Classical Heisenberg spins on the 1/5-depleted square lattice, with J₁, J₁′, J₂′ and J₃′

The infinite 1/5-depleted square lattice consists of the integer points (x, y) with x + 2y not divisible by 5, with metric R² = x² + y². Each site has a classical unit vector S in three dimensions, and H = Σ J Sᵢ·Sⱼ, counting each pair once, with couplings labelled by symmetry class.

class | R² | example | pairs per site
1 | 1 | (1,0) to (2,0) | 1
1′ | 1 | (0,1) to (1,1) | 1/2
2′ | 2 | (1,0) to (2,1), ends share 2 class-1 neighbours | 1/2
3′ | 4 | (−1,0) to (1,0), no site at its midpoint | 1/2

Bound the ground-state energy per site, E₀, for (J₁, J₁′, J₂′, J₃′) = (−3, −3, 1, 1), (5, 5, −1, 1), (20, 10, 21, 16) and (−12, −10, −6, 1).

Decimal bounds are rounded outwards (lower ones down, upper ones up). Gaps come from the printed bounds.

The Luttinger–Tisza method relaxes |S| = 1 on every site to ⟨|S|²⟩ = 1 on average. The energy is then a quadratic form in Fourier modes, so E₀ ≥ min λ(k), where λ is the lowest eigenvalue of Λ = ½ Σ J e^(ik·r), summed over the separations r from one sublattice to another. Here k·r = ux + vy, and the sublattices are those of (0,1), (0,2), (1,0) and (1,1). The nonzero upper entries are
Λ₁₂ = Λ₃₄ = (1/2)J₁ e^(iv)
Λ₁₃ = Λ₂₄ = (1/2)J₁ e^(−iu)
Λ₁₄ = (1/2)J₁′ e^(iu) + (1/2)J₂′ e^(i(−u+v)) + (1/2)J₃′ e^(−2iv)
Λ₂₃ = (1/2)J₁′ e^(iv) + (1/2)J₂′ e^(i(−u−v)) + (1/2)J₃′ e^(2iu)

Symmetric points of the zone, with some exact eigenvalues, are:
k₁ = (0°, 0°): (−J₁′ − J₂′ − J₃′)/2 (×2), (J₁′ + J₂′ + J₃′ − 2J₁)/2, (2J₁ + J₁′ + J₂′ + J₃′)/2
k₂ = (36°, 72°): (J₃′ − J₁′ − J₂′)/2, (J₁′ − J₂′ + J₃′)/2, and two more
k₃ = (108°, 36°): (J₁′ − J₂′ − J₃′)/2 (×2), (J₂′ + J₃′ − 2J₁ − J₁′)/2, (2J₁ − J₁′ + J₂′ + J₃′)/2

For (−3, −3, 1, 1), in terms of each class's mean C = ⟨Sᵢ·Sⱼ⟩, the energy per site is E = −3C₁ − (3/2)C₁′ + (1/2)C₂′ + (1/2)C₃′ ≥ −11/2. A squared sum of the spins a, b, c, … of a cluster is never negative, and averaging it over the cluster's symmetry images constrains these means. Brackets give the classes of its pairs. Elaborate squares can do better than simple ones, but are listed only where they match the best bound from λ.
On the square a (1,0), b (2,0), c (1,1), d (2,1) [ab, ac, bd, cd in class 1; ad, bc in 2′], ⟨|a − b − c + d|²⟩ = 4 − 8C₁ + 4C₂′, so L₁ = 1 − 2C₁ + C₂′ ≥ 0. So E + 9/2 = (1/2)L₁ + 2(1 − C₁) + (3/2)(1 − C₁′) + (1/2)(1 + C₃′) ≥ 0.
In floating point, λ = −7/2, −3.3541, −5/2 at the symmetric points. The least found is −3.5274, at k = (23.9°, 25.4°). A grid of N steps along each reciprocal period misses at most B(2π/N)²/8, where B sums bounds on Λ's second derivatives in those phases. With B = 8/5, the grids N = 8, 64, 8192 (refined only where needed, in interval arithmetic) have the least λ = −3.5137, −3.52737, −3.5274, and so prove E₀ ≥ −3.64, −3.5293, −3.5275, in 0.3 s. The eigenvector there would need |S|² = (1.09, 0.91, 0.91, 1.09) on the sublattices.
Coplanar spins at azimuth k·r + φ on the site at r (one φ for each sublattice), with k = (23.1°, 19.8°), φ = (0°, −19.8°, −3.3°, −23.1°), all at polar angle 90° (as whenever none is given), have C = (0.94786, 0.90296, 0.89571, 0.45865) and E ≤ −3.5208. So −3.5275 ≤ E₀ ≤ −3.5208. Relative to the size of the upper bound, the gaps were 56% (bonds), 28% (squares) and 0.19% (Luttinger–Tisza).

For (5, 5, −1, 1), E = 5C₁ + (5/2)C₁′ − (1/2)C₂′ + (1/2)C₃′ ≥ −17/2.
On the triangle a (1,0), b (0,1), c (0,2) [bc in 1; ab in a further class 2, with R² = 2; ac in a further class 4‴, with R² = 5], ⟨|3b + 2c − a|²⟩ = 14 + 12C₁ − 6C₂ − 4C₄‴, so 7 + 6C₁ − 3C₂ − 2C₄‴ ≥ 0. On the square a (0,−1), b (−1,0), c (1,0), d (0,1) [ab, ac, bd, cd in 2; ad, bc in 3′], ⟨|b + c − a − d|²⟩ = 4 + 4C₃′ − 8C₂, so 1 + C₃′ − 2C₂ ≥ 0. On the parallelogram a (1,0), b (0,1), c (1,1), d (0,2) [ac, bd in 1; bc in 1′; ab, cd in 2; ad in 4‴], ⟨|a + 3b + 3c + d|²⟩ = 20 + 12C₁ + 18C₁′ + 12C₂ + 2C₄‴, so 10 + 6C₁ + 9C₁′ + 6C₂ + C₄‴ ≥ 0. Adding these three with weights 2, 9 and 4 cancels C₂ and C₄‴ and leaves 63 + 36C₁ + 36C₁′ + 9C₃′ ≥ 0, or L₂ = 7 + 4C₁ + 4C₁′ + C₃′ ≥ 0. So E + 15/2 = (1/2)L₂ + 3(1 + C₁) + (1/2)(1 + C₁′) + (1/2)(1 − C₂′) ≥ 0.
Here λ = −5/2, −6.5902, −15/2 at the symmetric points. The least found is −15/2, at k₃.
Collinear spins with k = (108°, 36°), φ = (0°, 144°, −72°, 72°) have C = (−1, −1, 1, 1) and E = −15/2. So E₀ = −15/2. The gaps were 13% (bonds) and 0 (squares). The lower bound used only ⟨|S|²⟩ = 1, so it holds for every mode. The uniform mode has eigenvalue 15/2, so at magnetization M, E ≥ −15/2 + 15M², and a field h ≥ 30, which adds −hM, saturates the spins.

For (20, 10, 21, 16), E = 20C₁ + 5C₁′ + (21/2)C₂′ + 8C₃′ ≥ −87/2.
On the sites of L₁, ⟨|a + b + c + d|²⟩ = 4 + 8C₁ + 4C₂′, so L₃ = 1 + 2C₁ + C₂′ ≥ 0. So E + 47/2 = 10L₃ + 5(1 + C₁′) + (1/2)(1 + C₂′) + 8(1 + C₃′) ≥ 0.
Here λ = −47/2, −18.1155, −27/2 at the symmetric points. The least found is −47/2, at k₁.
Collinear spins with k = (0°, 0°), φ = (0°, 180°, 0°, 180°) have C = (0, −1, −1, −1) and E = −47/2. So E₀ = −47/2. The gaps were 85% (bonds) and 0 (squares).

For (−12, −10, −6, 1), E = −12C₁ − 5C₁′ − 3C₂′ + (1/2)C₃′ ≥ −41/2.
On (1,0), (0,1), (0,2) [bc in 1; ab in 2; ac in 4‴], ⟨|3b − a − 2c|²⟩ = 14 − 12C₁ − 6C₂ + 4C₄‴, so 7 − 6C₁ − 3C₂ + 2C₄‴ ≥ 0. On the square a (0,−1), b (−1,0), c (1,0), d (0,1) [ab, ac, bd, cd in 2; ad, bc in 3′], ⟨|b + c − a − d|²⟩ = 4 + 4C₃′ − 8C₂, so 1 + C₃′ − 2C₂ ≥ 0. On the parallelogram a (1,0), b (0,1), c (1,1), d (0,2) [ac, bd in 1; bc in 1′; ab, cd in 2; ad in 4‴], ⟨|a + 3b − 3c − d|²⟩ = 20 − 12C₁ − 18C₁′ + 12C₂ − 2C₄‴, so 10 − 6C₁ − 9C₁′ + 6C₂ − C₄‴ ≥ 0. Adding these three with weights 2, 9 and 4 cancels C₂ and C₄‴ and leaves 63 − 36C₁ − 36C₁′ + 9C₃′ ≥ 0, or L₄ = 7 − 4C₁ − 4C₁′ + C₃′ ≥ 0. So E + 39/2 = (1/2)L₄ + 10(1 − C₁) + 3(1 − C₁′) + 3(1 − C₂′) ≥ 0.
Here λ = −39/2, −33/2, −19/2 at the symmetric points. The least found is −39/2, at k₁.
Collinear spins with k = (0°, 0°), φ = (0°, 0°, 0°, 0°) have C = (1, 1, 1, 1) and E = −39/2. So E₀ = −39/2. The gaps were 5.1% (bonds) and 0 (squares).